Is ICP linear or bent?

Let ρ be the departure of the I–C–P angle of ICP from 180°, in radians, and model the bend as motion in a whole plane with radius ρ. In cm⁻¹,

H = −2.03∇² + V, V = 7305ρ² + 263ρ⁴.

V was fitted to CCSD(T)/def2-TZVPP energies along a relaxed scan to ρ = 0.8 (rms error 0.8 cm⁻¹), and K = 2.03 comes from the mass-weighted length of that path's inner part; the rounded numbers define H. Its levels E(n, ℓ) have n radial nodes and angular momentum ℓ. Bound γ = 1 − 4[E(0,1) − E(0,0)]/[E(1,0) − E(0,0)], which is −1 for a harmonic linear molecule and +1 for a rigidly bent one. All claims are about this model, not about experiment.

Bounds, including derived ones, are rounded outwards (lower ones down, upper ones up). Slacks come from the printed numbers.

V is lowest at 180°, with harmonic quantum 2√(2.03·7305) = 243.5. Put t = ρ². The uncertainty relation in sector ℓ is ⟨−∇²⟩⟨t⟩ ≥ (ℓ + 1)², so a line under V(t) gives a bound. V exceeds its tangent at t = b by 263(t − b)². For ℓ = 0, b = 0.02 gives −0.1052 + 2√(2.03·7315.52), so E(0,0) ≥ 243.620. For ℓ = 1, b = 0.03 gives −0.237 + 4√(2.03·7320.78), so E(0,1) ≥ 487.38. For ℓ = 2, b = 0.05 gives −0.658 + 6√(2.03·7331.3), so E(0,2) ≥ 731.30.

From above, the radial function ρ^p exp(−kt) has ⟨tʲ⟩ = (p + 1)…(p + j)/(2k)ʲ and kinetic energy 2Kk(1 + ℓ²/p), or 2Kk at ℓ = 0. For ℓ = 0, p = 0 and k = 30 give kinetic energy 121.80000 and ⟨V⟩ = 121.75000 + 0.14611, so E(0,0) ≤ 243.6962. For ℓ = 1, p = 1 and k = 30 give kinetic energy 243.60000 and ⟨V⟩ = 243.50000 + 0.43833, so E(0,1) ≤ 487.5384. For ℓ = 2, p = 2 and k = 30.1 give kinetic energy 366.61800 and ⟨V⟩ = 364.03654 + 0.87085, so E(0,2) ≤ 731.5254.

Barta's bound, the least local energy Hψ/ψ of a nodeless radial function, can follow the shape of V. The function exp(−30.34945t)(1 + 1.61t)^0.21 has local energy

(243.692 + 784.998t + 609.018t² + 395.203t³ + 681.722t⁴)/(1 + 1.61t)²,

which dips to 243.69216 at t = 0 and 243.69214 at t = 0.027. The table gives its minimum, checked by Sturm's theorem, and each bound's slack, which is its distance to the opposite bound in the last row of the final table, relative to the zero-point energy 243.7.

ℓ | Barta's function | bound | slack | slack of the tangent | slack from above
0 | exp(−30.34945t)(1 + 1.61t)^0.21 | 243.6921 | 0.0016% | 0.031% | 9.8×10⁻⁵%
1 | ρ exp(−30.5t)(1 + 1.17t)^0.41 | 487.5296 | 0.0033% | 0.065% | 0.00031%
2 | ρ² exp(−30.8549t)(1 + 0.688t)^1.2 | 731.513 | 0.0048% | 0.092% | 0.00025%

E(1,0) has a node, so Barta's bound does not reach it. Write V = −1.440188 + 7343.924ρ² + 263(ρ² − 0.074)², and replace the square of R = ρ² − 0.074 by RPR ≤ R², where P projects on N states of the oscillator in front, as Bazley and Fox do. That lowers every level and leaves a finite matrix. With Ritz values from above, in N + 1 states:

N | E(0,0) | E(0,1) | E(0,2) | E(1,0) | γ | time
1 | [243.623, 243.696] | [487.39, 487.54] | [731.30, 731.53] | [731.22, 731.68] | [−1.0013, −0.9972] | 10 ms
2 | [243.69596, 243.69597] | [487.53765, 487.53766] | [731.52478, 731.52479] | [731.37, 731.68] | [−1.0001, −0.9987] | 10 ms
3 | [243.69596, 243.69597] | [487.53765, 487.53766] | [731.52478, 731.52479] | [731.67036, 731.67037] | [−0.998808, −0.998807] | 10 ms

So in this model ICP is close to the linear limit. E(1,0) − E(0,2), which is zero for an oscillator, lies in [0.14557, 0.14559]; first order in 263ρ⁴ gives 2·263·2.03/7305 = 0.146.

Gaps and ratios use the printed bounds unless stated. Intermediate decimals and uncertified values are each rounded from full precision. The verdict uses the row N = 3.